Certified correlations of the spin-½ Heisenberg cross-coupled ladder with off-diagonal exchange

Each cell n ∈ ℤ has spins aₙ and bₙ of length ½ (ħ = 1), and

H = Σₙ [aₙ·aₙ₊₁ + bₙ·bₙ₊₁ + aₙ·bₙ + 0.5 (aₙ·bₙ₊₁ + bₙ·aₙ₊₁ + aᶻₙaˣₙ₊₁ + aˣₙaᶻₙ₊₁ + bᶻₙbˣₙ₊₁ + bˣₙbᶻₙ₊₁)].

Bound the mean of O = aᶻₙaˣₙ₊₁ + aˣₙaᶻₙ₊₁, averaged over n, in every ground state, and then other correlations.

Bounds, including those on probabilities, are rounded outwards (lower ones down, upper ones up). Widths and probabilities come from the printed bounds.

The spectrum of O runs from −0.5 to 0.5. A matrix-product state of bond dimension χ = 48 has energy at most U = −0.9859 per cell. A ground state of H is a trial state for H + tΣₙO, so if that operator's energy is at least L(t), then t⟨O⟩ ≥ L(t) − U.

For t = 2, that operator is the sum of the translates of

K = a₁·a₂ + b₁·b₂ + 0.5 a₁·b₁ + 0.5 a₂·b₂ + 0.5 a₁·b₂ + 0.5 b₁·a₂ + 2.5 (aᶻ₁aˣ₂ + aˣ₁aᶻ₂) + 0.5 (bᶻ₁bˣ₂ + bˣ₁bᶻ₂).

The lowest of the 16 levels of K is −1.75. So ⟨O⟩ ≥ (−1.75 + 0.9859)/2 ≥ −0.383.

For t = −2, take

K = a₁·a₂ + b₁·b₂ + 0.5 a₁·b₁ + 0.5 a₂·b₂ + 0.5 a₁·b₂ + 0.5 b₁·a₂ − 1.5 (aᶻ₁aˣ₂ + aˣ₁aᶻ₂) + 0.5 (bᶻ₁bˣ₂ + bˣ₁bᶻ₂).

The lowest of the 16 levels of K is −1.5. So ⟨O⟩ ≤ (−1.5 + 0.9859)/(−2) ≤ 0.258.

Averaged over translations, any state's density matrix on the consecutive sites a₁, b₁, a₂, b₂, a₃, b₃, a₄ (written a₁…a₄) has equal marginals on its first and last five spins. Minimizing the energy over all such matrices, at round values of t picked with hindsight from the optimization below, gives:

t | L(t) | ⟨O⟩
−2 | −1.165 | ≤ 0.090
−1 | −1.046 | ≤ 0.061
−0.5 | −1.035 | ≤ 0.099
0.5 | −1.096 | ≥ −0.221
1 | −1.175 | ≥ −0.190
2 | −1.415 | ≥ −0.215

With t optimized for each side, and shown rounded, the interval closes as follows. Each row rests on separate certificates, which are not printed. Widths are fractions of the operator's spectral range.

best cluster tried of each length, by L(0) | L(0) | best t (lower, upper) | ⟨O⟩ | width | time
a₁…b₂ | −1.50001 | 1.5, −2.5 | −0.343 to 0.206 | 55% | 0.03 s
a₁…a₃ | −1.265 | 2.8, −2.06 | −0.320 to 0.202 | 52% | 0.05 s
a₁…b₃ | −1.055 | 1.01, −1.08 | −0.194 to 0.061 | 26% | 0.1 s
a₁…a₄ | −1.051 | 1.0, −1.067 | −0.189 to 0.060 | 25% | 0.6 s

Without any U, a₁…a₄ allows −0.354 to 0.354; with U = −0.74999 (χ = 1), −0.323 to 0.207; with U = −0.916 (χ = 2), −0.245 to 0.115; with U = −0.9777 (χ = 4), −0.197 to 0.068.

The same method bounds other means. The last two columns, from the density matrix that gives L(0) and from the trial state, are uncertified.

operator | spectral range | proved on a₁…a₄ | width | at L(0) | trial state
aₙ·aₙ₊₁ | 1 | −0.501 to −0.251 | 25% | −0.453 | −0.347
aₙ·bₙ | 1 | −0.578 to 0.217 | 80% | −0.169 | −0.419
aₙ·bₙ₊₁ | 1 | −0.284 to 0.25 | 53% | 0.085 | 0.204
aᶻₙaˣₙ₊₁ + aˣₙaᶻₙ₊₁ | 1 | −0.189 to 0.060 | 25% | −0.060 | −0.077
aˣₙbˣₙ | 0.5 | −0.205 to 0.115 | 64% | −0.058 | −0.148
aᶻₙbᶻₙ | 0.5 | −0.205 to 0.115 | 64% | −0.058 | −0.148
aʸₙbʸₙ | 0.5 | −0.193 to 0.099 | 58% | −0.052 | −0.123
bˣₙaˣₙ₊₁ | 0.5 | −0.122 to 0.149 | 54% | 0.031 | 0.078
bᶻₙaᶻₙ₊₁ | 0.5 | −0.122 to 0.149 | 54% | 0.031 | 0.078

These averages over n have consequences. The spins aₙ and aₙ₊₁ are entangled for at least some n, as −0.251 < −0.25, the limit for separable states, and form a singlet with mean probability 50.1 to 75.1%. The signs of ⟨aₙ·bₙ⟩, ⟨aₙ·bₙ₊₁⟩, ⟨aᶻₙaˣₙ₊₁ + aˣₙaᶻₙ₊₁⟩, ⟨aˣₙbˣₙ⟩, ⟨aᶻₙbᶻₙ⟩, ⟨aʸₙbʸₙ⟩, ⟨bˣₙaˣₙ₊₁⟩ and ⟨bᶻₙaᶻₙ₊₁⟩ stay open.